A sum of squares for a Heisenberg magnet on a graph of seven sites and seven bonds

Site i has spin sᵢ and spin vector Sᵢ (ħ = 1). Enclose the lowest eigenvalue E₀ of
  (a) H = S₁·S₂ + S₁·S₃ + 2S₂·S₄ + 2S₃·S₄ + S₄·S₅ + S₄·S₆ + 2S₆·S₇, with all spins 1/2
  (b) H = S₁·S₂ + S₁·S₃ + S₂·S₄ + S₃·S₄ + S₄·S₅ + S₄·S₆ + S₆·S₇, with all spins 1/2

Bounds are rounded outwards (lower ones down, upper ones up). Percentages come from the rounded numbers as printed.

(a) The aim is to write the energy as a constant plus squares A†A, whose means cannot be negative. Write [i j] for 4Sᵢ·Sⱼ. For spins ½, [i j]² = 3 − 2[i j] and [i j][j k] + [j k][i j] = 2[i k]. H is unchanged by the site permutation (2 3). Average the ground state over the group that this generates, and write ≃ between operators that then have equal means. Let K = 4H ≃ 2[1 2] + 4[2 4] + [4 5] + [4 6] + 2[6 7], and take
  A₁ = 3[1 4] + [2 4] + [3 4]
    A₁² = 33 − 18[1 4] + 6[1 2] + 6[1 3] − 2[2 4] + 2[2 3] − 2[3 4] ≃ 33 − 18[1 4] + 12[1 2] − 4[2 4] + 2[2 3]
  A₂ = 3 + [6 7]
    A₂² = 12 + 4[6 7]
  A₃ = 13 + 2[1 4] + 3[2 4] + 4[3 4] + 2[4 5] + 2[4 6]
    A₃² = 280 + 44[1 4] + 60[2 4] + 72[3 4] + 44[4 5] + 44[4 6] + 12[1 2] + 16[1 3] + 8[1 5] + 8[1 6] + 24[2 3] + 12[2 5] + 12[2 6] + 16[3 5] + 16[3 6] + 8[5 6] ≃ 280 + 44[1 4] + 132[2 4] + 44[4 5] + 44[4 6] + 28[1 2] + 8[1 5] + 8[1 6] + 24[2 3] + 28[2 5] + 28[2 6] + 8[5 6]
  A₄ = 2[1 5] + 2[2 5] + 3[3 5] + 2[4 5] − 2[5 6]
    A₄² = 75 − 8[1 5] + 8[1 2] + 12[1 3] + 8[1 4] − 8[1 6] − 8[2 5] + 12[2 3] + 8[2 4] − 8[2 6] − 18[3 5] + 12[3 4] − 12[3 6] − 8[4 5] − 8[4 6] − 8[5 6] ≃ 75 − 8[1 5] + 20[1 2] + 8[1 4] − 8[1 6] − 26[2 5] + 12[2 3] + 20[2 4] − 20[2 6] − 8[4 5] − 8[4 6] − 8[5 6]
Let W = 2A₁² + 18A₂² + A₃² + A₄², and compare it with the energy term by term:
operator | coefficient in W | in 36K
[1 2] | 2·12 + 28 + 20 = 72 | 72
[2 4] | 2·(−4) + 132 + 20 = 144 | 144
[4 5] | 44 − 8 = 36 | 36
[4 6] | 44 − 8 = 36 | 36
[6 7] | 18·4 = 72 | 72
[1 4] | 2·(−18) + 44 + 8 = 16 | 0
[2 3] | 2·2 + 24 + 12 = 40 | 0
[1 5] | 8 − 8 = 0 | 0
[1 6] | 8 − 8 = 0 | 0
[2 5] | 28 − 26 = 2 | 0
[2 6] | 28 − 20 = 8 | 0
[5 6] | 8 − 8 = 0 | 0
1 | 2·33 + 18·12 + 280 + 75 = 637 | 0
So 36K ≃ W − 637 − 16[1 4] − 40[2 3] − 2[2 5] − 8[2 6]. As ⟨W⟩ ≥ 0 and each bracket is −3 or 1, 4E₀ ≥ (−637 − 16 − 40 − 2 − 8)/36 = −703/36 ≥ −19.5278.

For an upper bound, take the state with
  S₂ + S₃ (spin 1) and S₁ + S₄ (spin 1) coupled to spin 0, with scalar product −2
  the singlet S₆·S₇ = −3/4
  S₅ᶻ = 1/2
In a group of sites at its largest spin p, Sᵢ acts as sᵢ/p times the group's spin, and an inner bond gives sᵢsⱼ. A bond between separate factors of the state gives ⟨Sᵢᶻ⟩⟨Sⱼᶻ⟩. This gives ⟨H⟩ = −1/2 − 1/2 + 2·(−1/2) + 2·(−1/2) + 2·(−3/4) = −9/2 = −4.5.

Hence −4.8820 ≤ E₀ ≤ −4.5, a gap of 8.5% of the trial energy's depth below the spectrum's mean (at 0). Numerically (uncertified) E₀ ≈ −4.6477, so the lower bound has 61% of the slack.

(b) Average as before. Let K = 4H ≃ 2[1 2] + 2[2 4] + [4 5] + [4 6] + [6 7], and take
  A₁ = 9 + [4 6] + 3[6 7]
    A₁² = 111 + 16[4 6] + 36[6 7] + 6[4 7]
  A₂ = 11 + 2[2 4] + 2[3 4] + 2[4 5] + [4 6]
    A₂² = 160 + 36[2 4] + 36[3 4] + 36[4 5] + 20[4 6] + 8[2 3] + 8[2 5] + 4[2 6] + 8[3 5] + 4[3 6] + 4[5 6] ≃ 160 + 72[2 4] + 36[4 5] + 20[4 6] + 8[2 3] + 16[2 5] + 8[2 6] + 4[5 6]
  A₃ = 4 + [1 2] + [1 3]
    A₃² = 22 + 6[1 2] + 6[1 3] + 2[2 3] ≃ 22 + 12[1 2] + 2[2 3]
Let W = A₁² + A₂² + 6A₃²:
operator | in W | in 36K
[1 2] | 6·12 = 72 | 72
[2 4] | 72 | 72
[4 5] | 36 | 36
[4 6] | 16 + 20 = 36 | 36
[6 7] | 36 | 36
[4 7] | 6 | 0
[2 3] | 8 + 6·2 = 20 | 0
[2 5] | 16 | 0
[2 6] | 8 | 0
[5 6] | 4 | 0
1 | 111 + 160 + 6·22 = 403 | 0
So 36K ≃ W − 403 − 6[4 7] − 20[2 3] − 16[2 5] − 8[2 6] − 4[5 6]. Thus 4E₀ ≥ (−403 − 6 − 20 − 16 − 8 − 4)/36 = −457/36 ≥ −12.6945.

For an upper bound, take −3a + 4b − 2c − d, where a = (1,2)(4,5)(6,7), b = (1,3)(2,4)(6,7), c = (1,5)(2,3)(6,7), d = (1,2)(3,7)(4,6) are products of singlets (↑↓ − ↓↑)/√2, with the free spin up. Between two of them, Sᵢ·Sⱼ is −3/4 or 3/4 times the overlap if their bonds link i to j in an odd or even number of steps, and otherwise 0. So
  ⟨a|H|a⟩ = (3/4)(−1 − 1 − 1) = −9/4
  ⟨a|b⟩ = −1/4, ⟨a|H|b⟩ = (−3/16)(−1 − 1 − 1 − 1 − 1 − 1) = 9/8
  ⟨a|c⟩ = −1/4, ⟨a|H|c⟩ = (−3/16)(−1 + 1 − 1 + 1 − 1 − 1) = 3/8
  ⟨a|d⟩ = 1/4, ⟨a|H|d⟩ = (3/16)(−1 − 1 − 1 − 1 − 1) = −15/16
  ⟨b|H|b⟩ = (3/4)(−1 − 1 − 1) = −9/4
  ⟨b|c⟩ = 1/4, ⟨b|H|c⟩ = (3/16)(1 − 1 − 1 + 1 + 1 − 1) = 0
  ⟨b|d⟩ = −1/4, ⟨b|H|d⟩ = (−3/16)(−1 − 1 − 1 − 1 − 1 − 1) = 9/8
  ⟨c|H|c⟩ = (3/4)(−1) = −3/4
  ⟨c|d⟩ = 1/8, ⟨c|H|d⟩ = (3/32)(−1 + 1 + 1 − 1 + 1 − 1 − 1) = −3/32
  ⟨d|H|d⟩ = (3/4)(−1 − 1) = −3/2
and ⟨H⟩ = [9·(−9/4) − 24·(9/8) + 12·(3/8) + 6·(−15/16) + 16·(−9/4) − 8·(9/8) + 4·(−3/4) + 4·(−3/32) − 3/2]/[9 − 24·(−1/4) + 12·(−1/4) + 6·(1/4) + 16 − 16·(1/4) − 8·(−1/4) + 4 + 4·(1/8) + 1] = −131/44 ≤ −2.9772.

Hence −3.1737 ≤ E₀ ≤ −2.9772, a gap of 6.6% of the trial energy's depth below the spectrum's mean (at 0). Numerically E₀ ≈ −3.0475, so the lower bound has 64% of the slack.